Lehmann's bounds on three ¹A₁ levels of C₃¹⁶⁺ (isosceles triangle with apex angle 120°, R = 0.5 bohr)

Two electrons move in the continuum around fixed nuclei: C(1) and C(3) are each a distance R from C(2), at an angle of 120°, where R = 0.5. In atomic units Ĥ = h₁ + h₂ + 1/r₁₂, with h = −∇²/2 − 6/r_C(1) − 6/r_C(2) − 6/r_C(3). Energies omit the nuclear repulsion, 2·36/0.5 + 36/0.866 ≈ 185.57. The point group is C2v, with C(1) at (0, 0.43, −0.08), C(2) at (0, 0, 0.17) and C(3) at (0, −0.43, −0.08). In the sector ¹A₁ (totally symmetric), the levels are E₀ ≤ E₁ ≤ …, with each multiplet counted once. Enclose the lowest few together.

Energy bounds are rounded outwards (lower ones and ρ down, upper ones up), and certified gaps are rounded up. Heights above E₀ and their percentages come from the printed bounds.

The states of h below −8 are counted by the eigenvalues above 1 of its Birman–Schwinger kernel. Expanding that in 1950 Sturmians, with a bound on the rest, shows that eigenvalue number 29 is at most 0.975, so there are only 28: 12×a₁ + 7×b₂ + 6×b₁ + 3×a₂. Gaussian orbitals |i⟩ approximate those, and 3×b₁ + 3×b₂ + 5×a₁ + a₂ more allow for correlation. Bounds on their residuals prove h ≥ Σ eᵢ|i⟩⟨i| − 8(1 − P), where P projects on all 40. These are the main ones used below, with their radius about the centre of charge, their mean inverse distance from each kind of centre (which shows where they sit) and their e:

orbital | √⟨r²⟩ | ⟨1/r_C(1)⟩ | ⟨1/r_C(2)⟩ | e
1a₁ | 0.336 | 2.52 | 5.10 | −43.751
1b₂ | 0.484 | 3.78 | 2.14 | −36.484
2a₁ | 0.472 | 3.25 | 3.70 | −32.286
3a₁ | 0.56 | 1.96 | 2.13 | −21.973
4a₁ | 0.75 | 1.52 | 1.80 | −18.061
5a₁ | 0.81 | 1.40 | 1.73 | −14.741

Without repulsion a configuration has its bare energy, the sum of its e. A state with an electron outside P is only known to lie above −43.751 − 8 = −51.751, a ceiling on every bound from these orbitals. Bazley's projection restores part of the repulsion: by Cauchy–Schwarz, 1/r₁₂ is at least the operator that is (Q r₁₂ Q)⁻¹ on a set Q of configurations and 0 elsewhere, so that replacement lowers every level.

Alone in Q, a configuration is lifted by 1/⟨r₁₂⟩, which is less than its true ⟨1/r₁₂⟩, while the others stay at their bare energies. The lowest few are:

sector | configuration | bare | ⟨r₁₂⟩ | bare + 1/⟨r₁₂⟩ | ⟨1/r₁₂⟩
¹A₁ | (1a₁)² | −43.751 − 43.751 = −87.502 | 0.4179 | −85.11 | 3.25
¹A₁ | 1a₁ 2a₁ | −43.751 − 32.286 = −76.037 | 0.4777 | −73.94 | 3.25
¹A₁ | (1b₂)² | −36.484 − 36.484 = −72.968 | 0.5971 | −71.29 | 2.67
¹A₁ | 1a₁ 3a₁ | −43.751 − 21.973 = −65.724 | 0.5824 | −64.01 | 2.26
¹A₁ | (2a₁)² | −32.286 − 32.286 = −64.572 | 0.5985 | −62.90 | 2.49
¹A₁ | 1a₁ 4a₁ | −43.751 − 18.061 = −61.812 | 0.7617 | −60.50 | 1.70
¹A₁ | 1a₁ 5a₁ | −43.751 − 14.741 = −58.492 | 0.8283 | −57.28 | 1.59

That projection supplies a ρ ≤ Eₙ. Take the lowest n Ritz functions ψ of K correlated Gaussians, with upper bounds λ and residuals r = (Ĥ − λ)ψ. If their matrix of (Ĥ − x)(Ĥ − ρ) has k negative eigenvalues, then at least k levels lie between x and ρ, so Eₙ₋ₖ > x. That is Lehmann's bound. Even with half its kinetic energy, h is certified to stay above −65. So with T the electrons' kinetic energy and any s > 0, Ĥ + c ≥ (T + s)/2 for c = 130 + s/2. Dividing the product by Ĥ + c gives a weighted bound, in which (ρ + c)μ takes the place of ‖r‖² when x is near λ, for a certified μ ≥ 2⟨r|(T + s)⁻¹|r⟩. For comparison, "one by one" estimates the gap from applying that to single functions from the top down, each taking as its ρ the better of the result for the level above and Bazley's bound on it.

¹A₁ has 17·18/2 (a₁⊗a₁) + 10·11/2 (b₂⊗b₂) + 9·10/2 (b₁⊗b₁) + 4·5/2 (a₂⊗a₂) = 263 configurations. With Q made from the lowest orbitals:

orbitals | size of Q | E₀ ≥ | E₁ ≥ | E₂ ≥ | E₃ ≥
1 | 1 | −85.110 | −76.037 | −72.968 | −65.724
2 | 2 | −85.027 | −76.037 | −71.216 | −65.724
3 | 4 | −84.874 | −73.686 | −70.798 | −65.724
4 | 5 | −84.863 | −73.685 | −70.797 | −65.724
6 | 12 | −84.807 | −73.675 | −70.729 | −63.950
9 | 18 | −84.794 | −73.664 | −70.684 | −63.928
13 | 34 | −84.772 | −73.582 | −70.671 | −63.904
28 | 133 | −84.745 | −73.539 | −70.625 | −63.814
34 | 192 | −84.689 | −73.494 | −70.551 | −63.694
40 | 263 | −84.594 | −73.322 | −70.418 | −63.666

Take n = 3, ρ = −63.67, s = 20 and c = 140. In brackets is each Ritz value's gap to its weighted lower bound, with both rounded outwards:

K | λ₀ | λ₁ | λ₂ | seconds
12 | −84.038 (2.588) | −72.645 (5.995) | −69.733 (8.251) | 0.9
24 | −84.297 (0.645) | −72.940 (1.640) | −70.048 (2.085) | 1.9
48 | −84.359 (0.117) | −73.025 (0.303) | −70.115 (0.487) | 4.2
96 | −84.370 (0.017) | −73.039 (0.047) | −70.130 (0.063) | 12
192 | −84.3717 (0.0018) | −73.0417 (0.0053) | −70.1321 (0.0076) | 40
384 | −84.37187 (0.00019) | −73.04200 (0.00065) | −70.13239 (0.00100) | 170

At K = 384, the certified gaps compare with the estimates from the matrix's diagonal alone:

level | ‖r‖²/(ρ − λ) | unweighted gap | μ(ρ + c)/(ρ − λ) | weighted gap | one by one
E₀ | 10.9/20.70187 ≈ 0.53 | 0.53 | 4.88×10⁻⁵·76.33/20.70187 ≈ 0.00018 | 0.00019 | 0.00029
E₁ | 12.0/9.37200 ≈ 1.3 | 1.3 | 7.84×10⁻⁵·76.33/9.37200 ≈ 0.00064 | 0.00065 | 0.0019
E₂ | 10.1/6.46239 ≈ 1.6 | 1.6 | 8.42×10⁻⁵·76.33/6.46239 ≈ 0.00099 | 0.00100 | 0.00099

level | leading configurations (uncertified) | best enclosure | height above E₀
E₀ | (1a₁)² 99% | [−84.37206, −84.37187] | —
E₁ | 1a₁ 2a₁ 89%, (1b₂)² 9% | [−73.04265, −73.04200] | [11.32922, 11.33006] (±0.0037%)
E₂ | (1b₂)² 89%, 1a₁ 2a₁ 9% | [−70.13339, −70.13239] | [14.23848, 14.23967] (±0.0042%)